Consistent marginals for the spin-1 Ising–Heisenberg dimerized J₁–J₂ chain with biquadratic exchange

Each cell n ∈ ℤ has spins aₙ and bₙ of length 1 (ħ = 1), and

H = Σₙ [aᶻₙbᶻₙ + 0.25 bₙ·aₙ₊₁ + 0.75 (aₙ·aₙ₊₁ + bₙ·bₙ₊₁) + (aₙ·bₙ)²].

Bound the ground-state energy per cell, e, by requiring a cluster's density matrix to look translation invariant.

Gaps and percentages come from the printed, rounded numbers, unless stated otherwise.

On the consecutive sites a₁, b₁, a₂, b₂, a₃ (written a₁…a₃), sharing each term equally among its copies gives

K = (1/2) [aᶻ₁bᶻ₁ + aᶻ₂bᶻ₂ + (a₁·b₁)² + (a₂·b₂)²] + (1/8) (b₁·a₂ + b₂·a₃) + (3/8) (a₁·a₂ + a₂·a₃) + (3/4) b₁·b₂,

whose translates add up to H. The lowest sectors of K begin at −1.71735 for total Sᶻ = 0 (51 states), −1.654 for ±1 (45) and −1.026 for ±2 (30). So e ≥ −1.7174 (bounds are verified and rounded outwards). Averaged over translations, the true state has the same reduced density matrix (marginal) on a₁b₁a₂ and a₂b₂a₃, and minimizing ⟨K⟩ under that condition raises the bound to −1.6473. To see what matters, each row below requires one more operator to have the same mean on all its copies in the cluster. Each was picked for its gain and simplicity, from up to 13 tried at that step. Any last rows that gained almost nothing are left out.

operator | copies' means in the previous optimal density matrix | e ≥ | part of the full gain so far | lost if only this row is dropped (from unrounded values)
bᶻₙaᶻₙ₊₁ | 0.14, −0.11 | −1.6685 | 70% | 12%
aᶻₙbᶻₙ | −0.262, −0.199 | −1.6632 | 77% | 13%
(aᶻₙ)² | 0.573, 0.624, 0.575 | −1.6611 | 80% | 3%
bₙ·aₙ₊₁ | −0.432, −0.394 | −1.6590 | 83% | 6%
(bₙ·aₙ₊₁)² | 1.457, 1.516 | −1.6564 | 87% | 4%
(aₙ·bₙ)² | 1.060, 1.080 | −1.6547 | 89% | 2%

The multipliers of these conditions add terms that cancel between translates. Rounded, they give the certificate

K′ = 0.25 aᶻ₁bᶻ₁ + 0.75 aᶻ₂bᶻ₂ − 0.05 b₁·a₂ + 0.3 b₂·a₃ + 0.375 a₁·a₂ + 0.375 a₂·a₃ + 0.75 b₁·b₂ + 0.35 (a₁·b₁)² + 0.65 (a₂·b₂)² + 0.45 bᶻ₁aᶻ₂ − 0.45 bᶻ₂aᶻ₃ + 0.05 (aᶻ₂)² − 0.05 (aᶻ₃)² − 0.1 (b₁·a₂)² + 0.1 (b₂·a₃)².

The lowest sectors of K′ begin at −1.6552 for total Sᶻ = 0, −1.6557 for ±1 and −1.258 for ±2. So e ≥ −1.6557. The last row's −1.6547 uses the multipliers before rounding, and the full −1.6473 uses all the conditions, in separate certificates.

Matrix-product states of bond dimension χ give e ≤ −1.022 (χ = 2), −1.233 (χ = 4), −1.263 (χ = 8), −1.277 (χ = 16) and −1.279 (χ = 32). The best product state found has −0.829, so the correlation energy is about 0.450. The table's three lower bounds impose no condition, equal means for the terms of H, and equal marginals. The gap from the third to −1.279 is given relative to the correlation energy.

best cluster tried of each length | states | no condition | terms of H | marginals | gap | time
a₁…b₂ | 81 | −2.011 | −2.011 | −2.010 | 162% | 0.5 s
a₁…a₃ | 243 | −1.7174 | −1.672 | −1.6473 | 82% | 0.3 s
b₁…a₄ | 729 | −1.481 | −1.441 | −1.398 | 26% | 1 s

Hence −1.398 ≤ e ≤ −1.279. The lower bound comes from the marginals on b₁…a₄, by a separate certificate that is not printed. On b₁…a₄, operators outside H close 27% of the gap left at −1.441.

uncertified mean | optimum on 5 spins | on 6 | trial state
aᶻₙbᶻₙ | −0.193 | −0.252 | −0.220
bₙ·aₙ₊₁ | −0.464 | −0.547 | −0.635
aₙ·aₙ₊₁ | −1.431 | −1.371 | −1.296
bₙ·bₙ₊₁ | −1.776 | −1.371 | −1.296
(aₙ·bₙ)² | 1.068 | 1.048 | 1.043
bᶻₙaᶻₙ₊₁ | 0.136 | 0.139 | 0.109
(aᶻₙ)² | 0.604 | 0.601 | 0.587
(bₙ·aₙ₊₁)² | 1.495 | 1.577 | 1.664

The optimum has entropy 1.54 bits on a₁…a₃ but 2.97 on a₁b₁a₂, a drop that no translation-invariant state can have. On b₁…a₄ the drop is 0.59 bits.

With coefficient g on O = (aₙ·bₙ)², equal marginals within b₁…a₄ and freshly optimized trial states with χ ≤ 16 give:

g | e ≥ | e ≤ | product state | gap | ⟨O⟩ at the optimum | in the trial state
0.25 | −2.245 | −2.167 | −1.750 | 19% | 1.307 | 1.476
0.5 | −1.941 | −1.826 | −1.382 | 26% | 1.148 | 1.259
1 | −1.398 | −1.277 | −0.829 | 27% | 1.048 | 1.041
1.5 | −0.881 | −0.762 | −0.311 | 26% | 1.023 | 1.022
2 | −0.372 | −0.253 | 0.197 | 26% | 1.014 | 1.014